The low levels of Li₂H₆¹¹⁺ as an eclipsed trigonal dumbbell

Nucleus 1 (charge 3) is at (0,0,0.4); nucleus 2 (charge 3) is at (0,0,−0.4); nuclei 3–5 (charge 1) are at height z = 0.8, 0.48 from the z axis, at azimuths 0°, 120° and 240°; nuclei 6–8 (charge 1) are at height z = −0.8, 0.48 from the z axis, at azimuths 0°, 120° and 240°. They are held fixed. An electron in ℝ³, at distances r₁, …, r₈ from them, has H = −½Δ − 3/r₁ − 3/r₂ − 1/r₃ − … − 1/r₈ in atomic units. Which levels lie below −6.48, and in what order?

Bounds are rounded outwards (lower ones down, upper ones up). Gaps come from the printed bounds.

The point group D₃h makes the sites within {1,2} and {3–8} equivalent. Its 6 symmetry sectors are named here by a function that belongs to each, about the centroid, (s) being the invariant one and φ the azimuth; (x,y) and (xz) are 2-fold. The second level of (s) is called 2(s). One s orbital on each of the 8 sites spans 2×(s), (x,y), 2×(z) and (xz), and the 24 p orbitals span 3×(s), 4×(x,y), 3×(z), 4×(xz), (sin 3φ) and (z sin 3φ).

The table gives the distances Rᵢⱼ and, from their unrounded values, the potential of the other charges Zⱼ and ⟨H⟩ (rounded up) in each nucleus's own 1s orbital.
site | to 1 | to 2 | to 3 | to 4 | to 5 | to 6 | to 7 | to 8 | Σ Zⱼ/Rᵢⱼ | 1s energy
1 | 0 | 0.8 | 0.625 | 0.625 | 0.625 | 1.29 | 1.29 | 1.29 | 10.9 | −14.9
3 | 0.625 | 1.29 | 0 | 0.831 | 0.831 | 1.6 | 1.80 | 1.80 | 11.3 | −8.13

By Birman–Schwinger, the levels below −(3.6)²/2 are as many as the eigenvalues above 3.6 of Σ ZᵢPᵢₙ/n, where Zᵢ is site i's charge and Pᵢₙ projects on its shell n of Sturmians (hydrogen orbitals with exponent 3.6) in the inner product of −½Δ + 6.48. Past shell N, replacing 1/n by 0 can only lower that count, and by 1/(N+1) only raise it. The larger count is finite once 12/(N+1) < 3.6, from N = 3 on. Interval arithmetic gives these numbers of levels in each sector, and of states in all:
N | (s) | (x,y) | (z) | (xz) | others | states | time
2 | ≥1 | ≥0 | ≥1 | ≥0 | ≥0 | ≥2 | 20 ms
3 | 1–3 | 1–2 | 1–2 | 0–1 | 0 | 4–11 | 40 ms
4 | 2–3 | 1 | 1–2 | 0–1 | 0 | 5–9 | 70 ms
6 | 3 | 1 | 2 | 1 | 0 | 9 | 0.1 s
So exactly 9 states, not counting spin, lie below −6.48.

Moving the exponent from 3.6 until a count changes encloses each level E.
level | N=4 (0.1 s) | N=8 (0.4 s) | N=13 (2.9 s) | functions | last gap/(−E)
1(s) | [−16.4, −14.8] | [−15.96, −15.80] | [−15.919, −15.881] | 640 | 0.2%
2(s) | [−9.10, −6.93] | [−8.702, −8.616] | [−8.684, −8.670] | 640 | 0.2%
3(s) | [−7.82, −5.81] | [−7.27, −7.11] | [−7.222, −7.191] | 640 | 0.4%
1(x,y) | [−9.51, −8.53] | [−9.340, −9.304] | [−9.334, −9.330] | 1089 | 0.04%
1(z) | [−14.2, −11.4] | [−13.55, −13.34] | [−13.494, −13.439] | 640 | 0.4%
2(z) | [−8.14, −4.80] | [−7.18, −6.88] | [−7.101, −7.036] | 640 | 0.9%
1(xz) | [−7.87, −5.69] | [−7.460, −7.371] | [−7.4438, −7.4345] | 1089 | 0.1%
Of 17 pairs of levels in different sectors, these columns order 11, 16 and 17. N = 13 proves 1(s) < 1(z) < 1(x,y) < 2(s) < 1(xz) < 3(s) < 2(z).

The first excitation, to 1(z), costs between 2.38 and 2.48.

With all lengths times 2, N = 13 gives 1(s) in [−10.19, −10.03], 1(z) in [−9.8, −9.6], 1(x,y) in [−6.1491, −6.1402], 2(s) in [−6.278, −6.261], 1(xz) in [−5.580, −5.563], 3(s) in [−5.60, −5.46] and 2(z) in [−5.783, −5.697]. So on the way 1(x,y) crosses 2(s), 1(xz) crosses 2(z) and 3(s) crosses 2(z).